LiH₃⁵⁺ as a rectangle, lowest π state: a lower bound from the local energy, built term by term

An electron moves around these fixed nuclei, with positions (x, y, z) in bohr:
  1: charge 3 at (0.13, 0.09, 0)
  2: charge 1 at (0.13, −1.31, 0)
  3: charge 1 at (−1.83, 0.09, 0)
  4: charge 1 at (−1.83, −1.31, 0)
E is the lowest level that is odd in z. In atomic units, without the constant repulsion between the nuclei, H = −∇²/2 + V, where V is the sum over the nuclei of −(charge)/(distance from the nucleus). The lowest such state is χ = z times a positive function, as it has no nodes beyond those that its symmetry forces. Since ∇²χ = 0, ∇²(χf) = χΔf, where Δf = ∇²f + 2∇χ·∇f/χ.
A variational calculation with many Gaussians gives E ≈ −2.5725 (computed). The task is to prove a lower bound without a basis set.

Terms that are alike share a coefficient, and are written as sums:
  Σ is over all the nuclei
  Σ_A is over nucleus 1
  Σ_B is over nucleus 2
  Σ_C is over nucleus 3
  Σ_D is over nucleus 4
  Σ_K is over the pair (1, 2), 1.4 apart
  Σ_L is over the pair (3, 4), 1.4 apart
  Σ_M is over the pair (1, 3), 2.0 apart
  Σ_N is over the pair (2, 4), 2.0 apart
  Σ_O is over the pair (1, 4), 2.4 apart
  Σ_P is over the pair (2, 3), 2.4 apart
Inside a sum, a is the electron's distance from the first nucleus and b from the second. So |∇a| = 1 and Δa = 4/a, and c = ∇a·∇b is the cosine of the angle between the directions to the two nuclei. Also r² = x² + y² + z².

The local energy of φ = χ exp(−S) is
  W = Hφ/φ = V + ΔS/2 − |∇S|²/2.
For any state ψ of this symmetry, integration by parts gives ⟨ψ|H − W|ψ⟩ = ∫|∇ψ − ψ∇φ/φ|²/2 ≥ 0, so E ≥ inf W (Barta's inequality). Here S must be finite inside the region. It may have cusps, but no kink across a surface, which would add a delta function to W. W is concave in the coefficients of S, so optimizing them is a convex problem with one constraint for each configuration, and only a few constraints are active. Adding a multiple of f to S changes W at the rate Δf/2 − ∇S·∇f. It can raise the best bound by at most its coefficient times the sum of these rates, weighted by the active constraints' Lagrange multipliers. Limits are for ε → 0⁺. Where W diverges, the constraint is that its leading coefficient is not negative, and the rates are those of that coefficient. The rates use the printed coefficients. Multipliers and optimized values are only computed. The multipliers add up to 1, apart from those where W diverges, and negligible ones are left out. “Proved” means that W ≥ the bound was verified for all configurations by interval arithmetic on boxes, with 1/r as a coordinate far away, and with each pole bounded through its coefficient. Proved bounds are rounded down, and the gaps and their percentages come from the bounds and E as printed.

Start with S = α Σ_A(a) + β Σ_B(a) + γ Σ_C(a) + δ Σ_D(a), a product of orbitals on all the nuclei. W's poles at the nuclei must not be negative, so α ≥ 3/2, β ≥ 1/2, γ ≥ 1/2 and δ ≥ 1/2. But far away all the ∇a are parallel, so |∇S|² tends to at least 9, and the best bound is only −9/2. S needs each cusp only near its own nucleus.

Each new term comes from a scan of simple ones, with additive constants sized from the variational calculation. Every candidate in turn is added, with all the coefficients roughly optimized, and one is picked by how close its bound comes to the computed E, with a penalty for a long formula. The other candidates shown are sampled afterwards, favouring those that gain, but leaving out any that beat it or nearly tie. Pairs of the candidates shown are tried too, though some may be skipped. A pair is kept only if it looks clearly better than those tried that include the term picked and have no tiny coefficient. The search also tries dropping a term that it added earlier, or changing any additive constant in it. These tries are reported only when they are adopted.

Round 1. About 410 candidates are tried for a term ηf, including these:
  f = xy/(0.5 + r²), Δf = 8r²xy/(0.5 + r²)³ − 18xy/(0.5 + r²)².
  f = z²/(0.5 + r²), Δf = 6/(0.5 + r²) − 18z²/(0.5 + r²)² + 8r²z²/(0.5 + r²)³.
  f = Σ_M(ln(a + b)), Δf = Σ_M(4/(a(a + b)) + 4/(b(a + b)) − 2(1 + c)/(a + b)²).
  f = ln(2 Σ_A(exp(−1.2a)) + Σ_B(exp(−1.2a)) + Σ_C(exp(−1.2a)) + Σ_D(exp(−1.2a))).
With all the coefficients optimized again:
  f | best η | bound
  xy/(0.5 + r²) | no gain (meaning under about 1% of what is left to gain)
  z²/(0.5 + r²) | no gain
  Σ_M(ln(a + b)) | 0.48 | −3.99
  ln(2 Σ_A(exp(−1.2a)) + Σ_B(exp(−1.2a)) + Σ_C(exp(−1.2a)) + Σ_D(exp(−1.2a))) | −0.62 | −2.64
Keep ln(2 Σ_A(exp(−1.2a)) + Σ_B(exp(−1.2a)) + Σ_C(exp(−1.2a)) + Σ_D(exp(−1.2a))), so that S = α Σ_A(a) + β Σ_B(a) + γ Σ_C(a) + δ Σ_D(a) + η ln(2 Σ_A(exp(−1.2a)) + Σ_B(exp(−1.2a)) + Σ_C(exp(−1.2a)) + Σ_D(exp(−1.2a))).
With η = −0.62, δ = 0.15, γ = 0.06, β = 0.12 and α = 0.94, E ≥ −2.644 is proved, which leaves a gap of 0.072 to the computed E.
At the optimum, the active constraints are:
  (1) (−0.43, −0.18, 1.14), 1.3 from nucleus 1: multiplier 0.6
  (2) (1, −0.1, 0), 0.89 from nucleus 1: multiplier 0.3
  (3) (−2.46, −0.43, 0), 0.82 from nucleus 3: multiplier 0.1

Round 2. About 380 candidates are tried for a term ζf, including these:
  f = y/(5 + r²), Δf = 8r²y/(5 + r²)³ − 14y/(5 + r²)².
  f = ln(Σ(1/(10 + a²))), for which, with m for the sum, ∇m = Σ((−2a/(10 + a²)²)∇a), Δm = Σ(8a²/(10 + a²)³ − 10/(10 + a²)²) and Δf = Δm/m − |∇m|²/m².
  f = Σ_N((a − b)²), Δf = Σ_N(20 − 8a/b − 8b/a − 4c).
  f = ln(Σ(1/(2 + a))), for which, with m for the sum, ∇m = Σ((−1/(2 + a)²)∇a), Δm = Σ(2/(2 + a)³ − 4/(a(2 + a)²)) and Δf = Δm/m − |∇m|²/m².
With all the coefficients optimized again:
  f | rates at (1), (2), (3) | weighted sum | best ζ | bound
  y/(5 + r²) | 0.012, 0.016, −0.0053 | 0.011 | 0.12 | −2.641
  ln(Σ(1/(10 + a²))) | −0.074, 0.053, −0.035 | −0.032 | −1.2 | −2.617
  Σ_N((a − b)²) | 1.3, −4.0, −5.5 | −0.97 | −0.0080 | −2.638
  ln(Σ(1/(2 + a))) | 0.014, 0.064, −0.071 | 0.021 | 0.98 | −2.624
Keep ln(Σ(1/(10 + a²))), so that S = α Σ_A(a) + β Σ_B(a) + γ Σ_C(a) + δ Σ_D(a) + η ln(2 Σ_A(exp(−1.2a)) + Σ_B(exp(−1.2a)) + Σ_C(exp(−1.2a)) + Σ_D(exp(−1.2a))) + ζ ln(Σ(1/(10 + a²))).
With ζ = −1.2, η = −0.65, δ = 0.07, γ = −0.02, β = 0.024 and α = 0.845, E ≥ −2.619 is proved, which leaves a gap of 0.047.
At the optimum, the active constraints are:
  (1) (−0.31, −0.2, 1.43), 1.5 from nucleus 1: multiplier 0.77
  (2) (0.56, −0.46, 0), 0.70 from nucleus 1: multiplier 0.11
  (3) (−2.1, −0.4, 0), 0.56 from nucleus 3: multiplier 0.07
  (4) (0.45, 0.28, 0), 0.37 from nucleus 1: multiplier 0.05

Round 3. About 370 candidates are tried for a term κf, including these:
  f = Σ_D(√(5 + a²)), Δf = Σ_D(5/√(5 + a²) − a²/((5 + a²)√(5 + a²))).
  f = Σ_M(b/(3 + a)), Δf = Σ_M(4/(b(3 + a)) − 4b/(a(3 + a)²) − 2c/(3 + a)² + 2b/(3 + a)³).
  f = Σ_M(1/(a² + b²)), Δf = Σ_M(−20/(a² + b²)² + 8a²/(a² + b²)³ + 8b²/(a² + b²)³ + 16abc/(a² + b²)³).
  f = ln(Σ_A(exp(−2a)) + 0.7 Σ_B(exp(−2a)) + Σ_C(exp(−2a)) + Σ_D(exp(−2a))).
With all the coefficients optimized again:
  f | rates at (1), (2), (3), (4) | weighted sum | best κ | bound
  Σ_D(√(5 + a²)) | 0.015, −0.016, 0.90, −0.86 | 0.030 | 0.044 | −2.616
  Σ_M(b/(3 + a)) | 0.016, −0.43, 0.51, −0.95 | −0.047 | −0.37 | −2.606
  Σ_M(1/(a² + b²)) | 0.12, 0.11, 0.088, 0.14 | 0.12 | 0.025 | −2.615
  ln(Σ_A(exp(−2a)) + 0.7 Σ_B(exp(−2a)) + Σ_C(exp(−2a)) + Σ_D(exp(−2a))) | 1.2, −2.1, −3.3, −6.3 | 0.15 | 0.15 | −2.602
Keep ln(Σ_A(exp(−2a)) + 0.7 Σ_B(exp(−2a)) + Σ_C(exp(−2a)) + Σ_D(exp(−2a))), so that S = α Σ_A(a) + β Σ_B(a) + γ Σ_C(a) + δ Σ_D(a) + η ln(2 Σ_A(exp(−1.2a)) + Σ_B(exp(−1.2a)) + Σ_C(exp(−1.2a)) + Σ_D(exp(−1.2a))) + ζ ln(Σ(1/(10 + a²))) + κ ln(Σ_A(exp(−2a)) + 0.7 Σ_B(exp(−2a)) + Σ_C(exp(−2a)) + Σ_D(exp(−2a))).
With κ = 0.15, ζ = −0.9, η = −0.95, δ = 0.03, γ = 0.026, β = 0.059 and α = 0.827, E ≥ −2.603 is proved, which leaves a gap of 0.031.
At the optimum, the active constraints are:
  (1) (−0.09, −0.06, 1.41), 1.4 from nucleus 1: multiplier 0.721
  (2) (0.5, 0.4, 0), 0.48 from nucleus 1: multiplier 0.1
  (3) (−0.37, −1.18, 0.36), 0.63 from nucleus 2: multiplier 0.09
  (4) (−1.2, −0.2, 0.5), 0.85 from nucleus 3: multiplier 0.08
  (5) (−1, −0.9, 0.6), 1.1 from nucleus 4: multiplier 0.009

Round 4. About 360 candidates are tried for a term νf, including these:
  f = Σ_K(ln(5 + ab)), Δf = Σ_K(4a/(b(5 + ab)) + 4b/(a(5 + ab)) + 2c/(5 + ab) − a²/(5 + ab)² − b²/(5 + ab)² − 2abc/(5 + ab)²).
  f = ln(0.5 + r²), Δf = 10/(0.5 + r²) − 4r²/(0.5 + r²)².
  f = ln(0.03 Σ_A(exp(−1.2a)) + Σ_B(exp(−1.2a)) + Σ_C(exp(−1.2a)) + Σ_D(exp(−1.2a))).
  f = Σ_P((a − b)²), Δf = Σ_P(20 − 8a/b − 8b/a − 4c).
With all the coefficients optimized again:
  f | rates at (1), (2), (3), (4), (5) | weighted sum | best ν | bound
  Σ_K(ln(5 + ab)) | −0.14, 0.70, 0.67, 0.11, 0.17 | 0.040 | 0.097 | −2.5995
  ln(0.5 + r²) | −0.66, 1.8, 0.062, 0.18, −0.13 | −0.28 | −0.047 | −2.5936
  ln(0.03 Σ_A(exp(−1.2a)) + Σ_B(exp(−1.2a)) + Σ_C(exp(−1.2a)) + Σ_D(exp(−1.2a))) | 0.57, 0.67, −2.1, −1.8, −1.1 | 0.14 | 0.058 | −2.5968
  Σ_P((a − b)²) | 1.4, 0.92, −2.7, −1.4, 3.1 | 0.77 | 0.0094 | −2.5971
Keep ln(0.5 + r²), so that S = α Σ_A(a) + β Σ_B(a) + γ Σ_C(a) + δ Σ_D(a) + η ln(2 Σ_A(exp(−1.2a)) + Σ_B(exp(−1.2a)) + Σ_C(exp(−1.2a)) + Σ_D(exp(−1.2a))) + ζ ln(Σ(1/(10 + a²))) + κ ln(Σ_A(exp(−2a)) + 0.7 Σ_B(exp(−2a)) + Σ_C(exp(−2a)) + Σ_D(exp(−2a))) + ν ln(0.5 + r²).
With ν = −0.05, κ = 0.15, ζ = −0.7, η = −0.95, δ = 0.08, γ = 0.02, β = 0.052 and α = 0.905, E ≥ −2.595 is proved, which leaves a gap of 0.023.
At the optimum, the active constraints are:
  (1) (0.11, 0.03, 0.8), 0.80 from nucleus 1: multiplier 0.42
  (2) (−0.9, −0.3, 1.8), 2.1 from nuclei 1 and 3: multiplier 0.25
  (3) (−0.2, −0.3, 1.7), 1.8 from nucleus 1: multiplier 0.21
  (4) (−0.2, −1.1, 0.6), 0.72 from nucleus 2: multiplier 0.08
  (5) (−2.2, −0.2, 0), 0.47 from nucleus 3: multiplier 0.04

Round 5. About 350 candidates are tried for a term τf, including these:
  f = Σ_L(1/(5 + ab)), Δf = Σ_L(−4a/(b(5 + ab)²) − 4b/(a(5 + ab)²) − 2c/(5 + ab)² + 2a²/(5 + ab)³ + 2b²/(5 + ab)³ + 4abc/(5 + ab)³).
  f = Σ_O(ln(a + b)), Δf = Σ_O(4/(a(a + b)) + 4/(b(a + b)) − 2(1 + c)/(a + b)²).
  f = ln(Σ(1/(0.5 + a)²)), for which, with m for the sum, ∇m = Σ((−2/(0.5 + a)³)∇a), Δm = Σ(6/(0.5 + a)⁴ − 8/(a(0.5 + a)³)) and Δf = Δm/m − |∇m|²/m².
  f = z²/(5 + r²), Δf = 6/(5 + r²) − 18z²/(5 + r²)² + 8r²z²/(5 + r²)³.
  f = ln(Σ_A(exp(−0.8a)) + Σ_B(exp(−0.8a)) + Σ_C(exp(−0.8a)) + 0.2 Σ_D(exp(−0.8a))).
With all the coefficients optimized again:
  f | rates at (1), (2), (3), (4), (5) | weighted sum | best τ | bound
  Σ_L(1/(5 + ab)) | 0.0069, 0.023, 0.026, −0.025, −0.11 | 0.0077 | 0.83 | −2.5893
  Σ_O(ln(a + b)) | 0.14, −0.31, −0.31, 0.29, 0.026 | −0.060 | −0.12 | −2.5883
  ln(Σ(1/(0.5 + a)²)) | −0.082, 0.61, 0.65, −1.1, −2.7 | 0.059 | 0.015 | −2.5931
  z²/(5 + r²) | −0.061, −0.35, −0.45, 0.24, 0.30 | −0.18 | −0.031 | −2.5894
  ln(Σ_A(exp(−0.8a)) + Σ_B(exp(−0.8a)) + Σ_C(exp(−0.8a)) + 0.2 Σ_D(exp(−0.8a))) | −0.298, 0.549, 0.521, −0.783, −1.37 | 0.0041 | 0.11 | −2.5934
Keep Σ_O(ln(a + b)), so that S = α Σ_A(a) + β Σ_B(a) + γ Σ_C(a) + δ Σ_D(a) + η ln(2 Σ_A(exp(−1.2a)) + Σ_B(exp(−1.2a)) + Σ_C(exp(−1.2a)) + Σ_D(exp(−1.2a))) + ζ ln(Σ(1/(10 + a²))) + κ ln(Σ_A(exp(−2a)) + 0.7 Σ_B(exp(−2a)) + Σ_C(exp(−2a)) + Σ_D(exp(−2a))) + ν ln(0.5 + r²) + τ Σ_O(ln(a + b)).
With τ = −0.12, ν = −0.04, κ = 0.15, ζ = −0.46, η = −0.933, δ = 0.12, γ = 0.047, β = 0.077 and α = 0.947, E ≥ −2.5889 is proved, which leaves a gap of 0.016.
At the optimum, the active constraints with the largest multipliers are:
  (1) (0.2, 0.1, 1.6), 1.6 from nucleus 1: multiplier 0.43
  (2) (0.2, 0.1, 0.82), 0.82 from nucleus 1: multiplier 0.28
  (3) (−0.15, −1.18, 0.87), 0.92 from nucleus 2: multiplier 0.14
  (4) (−2.4, −0.2, 0), 0.64 from nucleus 3: multiplier 0.05

Round 6. About 340 candidates are tried for a term ξf, including these:
  f = Σ_D(ln(5 + a²)), Δf = Σ_D(10/(5 + a²) − 4a²/(5 + a²)²).
  f = ln(Σ(1/(3 + a²))), for which, with m for the sum, ∇m = Σ((−2a/(3 + a²)²)∇a), Δm = Σ(8a²/(3 + a²)³ − 10/(3 + a²)²) and Δf = Δm/m − |∇m|²/m².
  f = ln(Σ_A(exp(−0.8a)) + Σ_B(exp(−0.8a)) + Σ_C(exp(−0.8a)) + 0.2 Σ_D(exp(−0.8a))).
  f = Σ_L(ln(5 + ab)), Δf = Σ_L(4a/(b(5 + ab)) + 4b/(a(5 + ab)) + 2c/(5 + ab) − a²/(5 + ab)² − b²/(5 + ab)² − 2abc/(5 + ab)²).
  f = Σ_N(ab/(0.3 + a + b)), Δf = Σ_N(4a/(b(0.3 + a + b)) + 4b/(a(0.3 + a + b)) + 2c/(0.3 + a + b) − 2a(3 + c)/(0.3 + a + b)² − 2b(3 + c)/(0.3 + a + b)² + 4ab(1 + c)/(0.3 + a + b)³).
  f = Σ_O(1/(2 + ab)), Δf = Σ_O(−4a/(b(2 + ab)²) − 4b/(a(2 + ab)²) − 2c/(2 + ab)² + 2a²/(2 + ab)³ + 2b²/(2 + ab)³ + 4abc/(2 + ab)³).
With all the coefficients optimized again:
  f | best ξ | bound
  Σ_D(ln(5 + a²)) | −0.081 | −2.5878
  ln(Σ(1/(3 + a²))) | no gain
  ln(Σ_A(exp(−0.8a)) + Σ_B(exp(−0.8a)) + Σ_C(exp(−0.8a)) + 0.2 Σ_D(exp(−0.8a))) | no gain
  Σ_L(ln(5 + ab)) | −0.18 | −2.5867
  Σ_N(ab/(0.3 + a + b)) | −0.041 | −2.5879
  Σ_O(1/(2 + ab)) | 0.18 | −2.5859
Keep Σ_O(1/(2 + ab)), so that S = α Σ_A(a) + β Σ_B(a) + γ Σ_C(a) + δ Σ_D(a) + η ln(2 Σ_A(exp(−1.2a)) + Σ_B(exp(−1.2a)) + Σ_C(exp(−1.2a)) + Σ_D(exp(−1.2a))) + ζ ln(Σ(1/(10 + a²))) + κ ln(Σ_A(exp(−2a)) + 0.7 Σ_B(exp(−2a)) + Σ_C(exp(−2a)) + Σ_D(exp(−2a))) + ν ln(0.5 + r²) + τ Σ_O(ln(a + b)) + ξ Σ_O(1/(2 + ab)).
With ξ = 0.18, τ = −0.12, ν = −0.036, κ = 0.14, ζ = −0.23, η = −0.92, δ = 0.17, γ = 0.0406, β = 0.0753 and α = 0.9792, E ≥ −2.5863 is proved, which leaves a gap of 0.014.

In all, S = 0.9792 Σ_A(a) + 0.0753 Σ_B(a) + 0.0406 Σ_C(a) + 0.17 Σ_D(a) − 0.92 ln(2 Σ_A(exp(−1.2a)) + Σ_B(exp(−1.2a)) + Σ_C(exp(−1.2a)) + Σ_D(exp(−1.2a))) − 0.23 ln(Σ(1/(10 + a²))) + 0.14 ln(Σ_A(exp(−2a)) + 0.7 Σ_B(exp(−2a)) + Σ_C(exp(−2a)) + Σ_D(exp(−2a))) − 0.036 ln(0.5 + r²) − 0.12 Σ_O(ln(a + b)) + 0.18 Σ_O(1/(2 + ab))
gives E ≥ −2.5863. The gap is 0.54% of the binding energy, −E.